Temple and Schur bounds for Fe₃ as a triangle

All 3 sites are Fe³⁺ (s = 5/2). H = Σ J Sᵢ·Sⱼ over 3 bonds (model values, cm⁻¹):
J = 45 on 1–3
J = 40 on 2–3
J = 30 on 1–2
Bound E(S), the lowest energy of total spin S, and find the ground state's spin.

Bounds are rounded outwards (lower ones down, upper ones up), and the squared elements w and the terms of Schur's sum are rounded up. Errors and differences come from the printed numbers.

With S(…) summing spins, H is H₀ = 30 S₁·S₂ + 40 S(1,2)·S₃ plus V = 5 S₁·S₃. If S(1,2) has spin a, H₀ has Kambe's levels ε = −5 a(a+1) + 20 S(S+1) − 437.5. Also 5 S₁·S₃ ≥ −5×(5/2)×(5/2 + 1) = −43.75.

By Weyl, a sector's nth level is at least its nth ε − 43.75; ρ is this bound for n = 2. Its first Kambe state has ⟨H⟩ = η ≥ E, where each bond of V adds J × projection factors × the dot product of the groups it joins. V's squared elements w to other states follow from 6j symbols, and only nonzero ones are listed. Temple gives E ≥ η − Σw/(ρ − η) if η < ρ. The Schur complement gives E ≥ L if L < ρ and Σ w/(ε − 43.75 − L) ≤ η − L.

S = 3/2, 4 multiplets: a = 4 at ε = −462.5, 3 at −422.5, 2 at −392.5, 1 at −372.5.
  η = −462.5 + 5×(1/2)×(−25/2) = −493.75, and ρ = −466.25.
  To a = 3 at −422.5: w = 5²×75/28 < 66.97
  Temple: E ≥ −493.75 − 66.97/27.5 ≥ −496.19.
  Schur: L = −496.01 works, as 66.97/29.76 ≤ 2.251 ≤ 2.26.

S = 1/2, 2 multiplets: a = 3 at ε = −482.5, 2 at −452.5.
  η = −482.5 + 5×(1/2)×(−10) = −507.5, and ρ = −496.25.
  To a = 2 at −452.5: w = 5²×27/16 < 42.19
  Temple: E ≥ −507.5 − 42.19/11.25 ≥ −511.26.
  Schur: L = −510.47 works, as 42.19/14.22 ≤ 2.967 ≤ 2.97.

Diagonalization certifies −495.10071 ≤ E(3/2) ≤ −495.10070. Errors from that upper end, relative to η − E ≈ −493.75 + 495.1007 = 1.3507, with Schur and Ritz keeping the lowest Kambe states exactly:
  Weyl: ≥ −506.25 (825%)
  Temple: ≥ −496.19 (81%)
  1 state: ≥ −496.01 (67%), ≤ −493.75 (100%)
  2 states: ≥ −495.124 (1.7%), ≤ −495.055 (3.4%)
  3 states: ≥ −495.10115 (0.033%), ≤ −495.09972 (0.073%)
Second-order perturbation theory, −493.75 − 66.97/40 ≈ −495.42, is too low by 24% of η − E.

For other spins Weyl gives E(5/2) ≥ −456.25 from a = 5, E(7/2) ≥ −316.25 from a = 5, E(9/2) ≥ −136.25 from a = 5, and no less for the rest. So S = 1/2 is lowest, by between −495.10071 + 507.5 = 12.39929 and −495.1007 + 510.47 = 15.3693 cm⁻¹.